Bounds on the lowest ²Σ⁺ and ⁴Σ⁺ levels of He₃H⁴⁺ (line with spacings R, 2R/3 and R, R = 1.25 bohr)

Three electrons move in the continuum around fixed nuclei: He(1), He(2), H and He(3) lie on a line in that order, with spacings R, 2R/3 and R, where R = 1.25. In atomic units Ĥ = h₁ + h₂ + h₃ + 1/r₁₂ + 1/r₁₃ + 1/r₂₃, with h = −∇²/2 − 2/r_He(1) − 2/r_He(2) − 1/r_H − 2/r_He(3). Energies omit the nuclear repulsion, 2/0.8333 + 2/1.25 + 4/1.25 + 2/2.0833 + 4/2.0833 + 4/3.3333 ≈ 11.280. The point group is C∞v, of whose rotations about the z axis only multiples of 45° are used to sort the states. In each of the sectors ²Σ⁺ (totally symmetric) and ⁴Σ⁺, the levels are E₀ ≤ E₁ ≤ …, with each multiplet counted once. Enclose E₀.

Bounds are rounded outwards (lower ones and ρ down, upper ones up). Percentage gaps come from the printed numbers.

The simplest bound unites the centres. With the hydrogen-like g_A = −∇²/2 − 7/r_A, h = (2/7)g_He(1) + (2/7)g_He(2) + (1/7)g_H + (2/7)g_He(3), so dropping the repulsion and filling each g's shells gives at least −55.125 for doublets (1s² 2s) and −36.75 for quartets (1s 2s 2p). The states of h below −1.25 are counted by the eigenvalues above 1 of its Birman–Schwinger kernel. Expanding that in 2024 Sturmians, with a bound on the rest, shows that eigenvalue number 26 is at most 0.982, so there are only 25: 9×σ + 5×π + 2×δ + φ. Gaussian orbitals |i⟩ approximate those, and δ + 5×σ + 3×π more allow for correlation. Bounds on their residuals prove h ≥ Σ eᵢ|i⟩⟨i| − 1.25(1 − P), where P projects on all 38. These are the main ones used below, with their radius about the centre of charge, their mean inverse distance from each kind of centre (which shows where they sit) and their e:

orbital | √⟨r²⟩ | ⟨1/r_He(1)⟩ | ⟨1/r_He(2)⟩ | ⟨1/r_H⟩ | ⟨1/r_He(3)⟩ | e
1σ | 0.914 | 0.91 | 2.00 | 1.21 | 0.51 | −5.795
2σ | 1.57 | 1.05 | 0.75 | 0.98 | 1.14 | −4.641
3σ | 1.71 | 1.20 | 0.90 | 0.75 | 1.18 | −4.160
1π | 1.54 | 0.59 | 0.84 | 0.76 | 0.48 | −3.067
4σ | 1.7 | 0.66 | 1.02 | 1.05 | 0.94 | −2.820
5σ | 2.1 | 0.58 | 0.64 | 0.69 | 0.43 | −2.422
1δ | 2.3 | 0.42 | 0.51 | 0.50 | 0.39 | −1.920
1φ | 3.3 | 0.31 | 0.35 | 0.34 | 0.30 | −1.279

Without repulsion a configuration has its bare energy, the sum of its e. Bazley's projection restores part of the repulsion: by Cauchy–Schwarz, 1/r₁₂ is at least the operator that is (Q r₁₂ Q)⁻¹ on a set Q of orbital pairs and 0 elsewhere. One use of it is to split Ĥ into pairs, as half the sum of hᵢ + hⱼ + 2/rᵢⱼ. Each term is then above −9.351 (³Σ⁺) as a triplet and −9.646 (¹Σ⁺) as a singlet. That gives (3/4)(−9.351 − 9.646) ≥ −14.248 for doublets, which have on average 3/2 pairs of each kind, and (3/2)(−9.351) ≥ −14.027 for quartets, whose three pairs are all triplets. With the three projected repulsions kept together, a state with an electron outside P is only known to lie above the other two electrons' bound plus that electron's −1.25. That is a ceiling on the bounds, at −10.514 − 1.25 = −11.764 for doublets and −9.866 − 1.25 = −11.116 for quartets. With all pairs in Q, the sectors with the lowest bounds are:

sector | lowest configuration | bare | configurations | E₀ ≥
²Σ⁺ | (1σ)² 2σ | −5.795 − 5.795 − 4.641 = −16.231 | 2189 | −13.988
²Π | (1σ)² 1π | −5.795 − 5.795 − 3.067 = −14.657 | 3086 | −12.341
²Δ | (1σ)² 1δ | −5.795 − 5.795 − 1.920 = −13.510 | 2243 | ceiling
²Φ | (1σ)² 1φ | −5.795 − 5.795 − 1.279 = −12.869 | 1483 | ceiling
²Σ⁻ | 1σ (1π)² | −5.795 − 3.067 − 3.067 = −11.929 | 1279 | ceiling
⁴Σ⁺ | 1σ 2σ 3σ | −5.795 − 4.641 − 4.160 = −14.596 | 906 | −13.001
⁴Π | 1σ 2σ 1π | −5.795 − 4.641 − 3.067 = −13.503 | 1444 | −11.807
⁴Δ | 1σ 2σ 1δ | −5.795 − 4.641 − 1.920 = −12.356 | 1030 | ceiling
⁴Σ⁻ | 1σ (1π)² | −5.795 − 3.067 − 3.067 = −11.929 | 710 | ceiling
⁴Φ | 1σ 2σ 1φ | −5.795 − 4.641 − 1.279 = −11.715 | 674 | ceiling

The next bare energies in ²Σ⁺ are (1σ)² 3σ at −15.750, 1σ (2σ)² at −15.077 and 1σ 2σ 3σ at −14.596. The next bare energies in ⁴Σ⁺ are 1σ 2σ 4σ at −13.256, 1σ 2σ 5σ at −12.858 and 1σ 3σ 4σ at −12.775. With Q limited to pairs of the lowest orbitals (21 s in all), the ceiling and the first two levels' bounds are:

orbitals | ²Σ⁺ ceiling | E₀ ≥ | E₁ ≥ | ⁴Σ⁺ ceiling | E₀ ≥ | E₁ ≥
2 | −11.890 | −14.801 | −14.155 | −11.206 | −14.074 | −12.777
3 | −11.859 | −14.135 | −13.591 | −11.144 | −13.114 | −12.715
5 | −11.851 | −14.127 | −13.584 | −11.144 | −13.114 | −12.715
7 | −11.824 | −14.073 | −13.530 | −11.128 | −13.054 | −11.829
12 | −11.823 | −14.065 | −13.523 | −11.126 | −13.050 | −11.715
18 | −11.812 | −14.052 | −13.500 | −11.124 | −13.037 | −11.606
25 | −11.810 | −14.049 | −13.497 | −11.124 | −13.035 | −11.603
31 | −11.794 | −14.028 | −13.457 | −11.120 | −13.015 | −11.567
38 | −11.764 | −13.988 | −13.419 | −11.116 | −13.001 | −11.543

For a normalized ψ of K symmetrized correlated Gaussians, λ = ⟨Ĥ⟩ is an upper bound and r = (Ĥ − λ)ψ is the residual. If λ < ρ ≤ E₁, then (Ĥ − E₀)(Ĥ − ρ) ≥ 0, which gives Temple's E₀ ≥ λ − ‖r‖²/(ρ − λ). Even with half its kinetic energy, h is certified to stay above −8.5. So with T the electrons' kinetic energy and any s > 0, Ĥ + c ≥ (T + s)/2 for c = 25.5 + s/2. Dividing the product by Ĥ + c discounts the residual's short wavelengths, and gives the weighted bound E₀ ≥ λ − μ(ρ + c)/(ρ − λ) for a certified μ ≥ 2⟨r|(T + s)⁻¹|r⟩. Both norms are rounded up far enough to cover the rounding of λ.

²Σ⁺ has ρ = −13.419, s = 5 and c = 28:

K | λ | ‖r‖² | μ | Temple's bound | weighted bound | seconds
4 | −13.540 | 14.6 | 0.438 | −134.3 | −66.321 | 0.1
8 | −13.703 | 11.3 | 0.237 | −53.5 | −25.871 | 0.2
16 | −13.807 | 9.39 | 0.142 | −38.1 | −19.144 | 0.6
32 | −13.863 | 6.32 | 0.0640 | −28.1 | −15.965 | 1.5
64 | −13.892 | 4.28 | 0.0275 | −22.95 | −14.740 | 5.2
128 | −13.902 | 2.71 | 0.00914 | −19.52 | −14.178 | 21
256 | −13.9060 | 1.44 | 0.00219 | −16.87 | −13.9716 | 90

In the last row ρ − λ = 0.4870, so the weighted bound subtracts 0.00219·14.581/0.4870 ≤ 0.0656.

⁴Σ⁺ has ρ = −11.543, s = 5 and c = 28:

K | λ | ‖r‖² | μ | Temple's bound | weighted bound | seconds
4 | −12.704 | 15.5 | 0.367 | −26.1 | −17.907 | 0.08
8 | −12.825 | 10.9 | 0.179 | −21.33 | −15.123 | 0.2
16 | −12.912 | 7.32 | 0.0776 | −18.26 | −13.845 | 0.5
32 | −12.948 | 5.66 | 0.0314 | −16.98 | −13.316 | 1.4
64 | −12.960 | 3.00 | 0.0102 | −15.08 | −13.079 | 5.1
128 | −12.9638 | 1.82 | 0.00246 | −14.25 | −12.9923 | 23
256 | −12.96477 | 0.848 | 0.000512 | −13.562 | −12.97070 | 98

In the last row ρ − λ = 1.42177, so the weighted bound subtracts 0.000512·16.457/1.42177 ≤ 0.00593.

Here are the lower bounds together. In brackets is each one's gap to the best upper bound, relative to the ionization energy (the ion's ground energy, from a separate trial function, less this level's upper bound: −10.449 + 13.906 = 3.457 for ²Σ⁺) and the mean electron repulsion (1.564 for ⁴Σ⁺).

method | ²Σ⁺ | ⁴Σ⁺
united centres | −55.125 (1192%) | −36.75 (1521%)
bare | −16.231 (67%) | −14.596 (104%)
pairs | −14.248 (9.9%) | −14.027 (68%)
Bazley, 38 orbitals | −13.988 (2.4%) | −13.001 (2.3%)
Temple | −16.87 (86%) | −13.562 (38%)
weighted | −13.9716 (1.9%) | −12.97070 (0.38%)
E₀ ∈ | [−13.9716, −13.9060] | [−12.97070, −12.96477]

⁴Σ⁺ − ²Σ⁺ is in [0.93530, 1.00683], and the first row whose bound on ⁴Σ⁺ proves that order is "Bazley, 38 orbitals". Adding 11.28 for the centres puts ²Σ⁺ above −2.692, at least 3.308 above separated ground-state He⁺ + He⁺ + He⁺ + H⁺ (−2 − 2 − 2 = −6). Adding 11.28 for the centres puts ⁴Σ⁺ above −1.691, at least 4.309 above separated ground-state He⁺ + He⁺ + He⁺ + H⁺. The lowest doublet is ²Σ⁺, as the same methods give ²Π ≥ −12.341 and at least −11.764 in every other sector. The lowest quartet is ⁴Σ⁺, as the same methods give ⁴Π ≥ −11.807 and at least −11.116 in every other sector. The last trial functions have these means, which are not bounds (Σ runs over the electrons or their pairs, and equivalent centres are averaged):

state | kinetic energy | r₁₂ | Σ1/rᵢⱼ | Σ1/r_He(1) | Σ1/r_He(2) | Σ1/r_H | Σ1/r_He(3)
²Σ⁺ | 5.953 | 1.95 | 2.040 | 2.722 | 4.021 | 3.028 | 2.693
⁴Σ⁺ | 7.318 | 2.30 | 1.564 | 3.137 | 3.499 | 2.806 | 2.884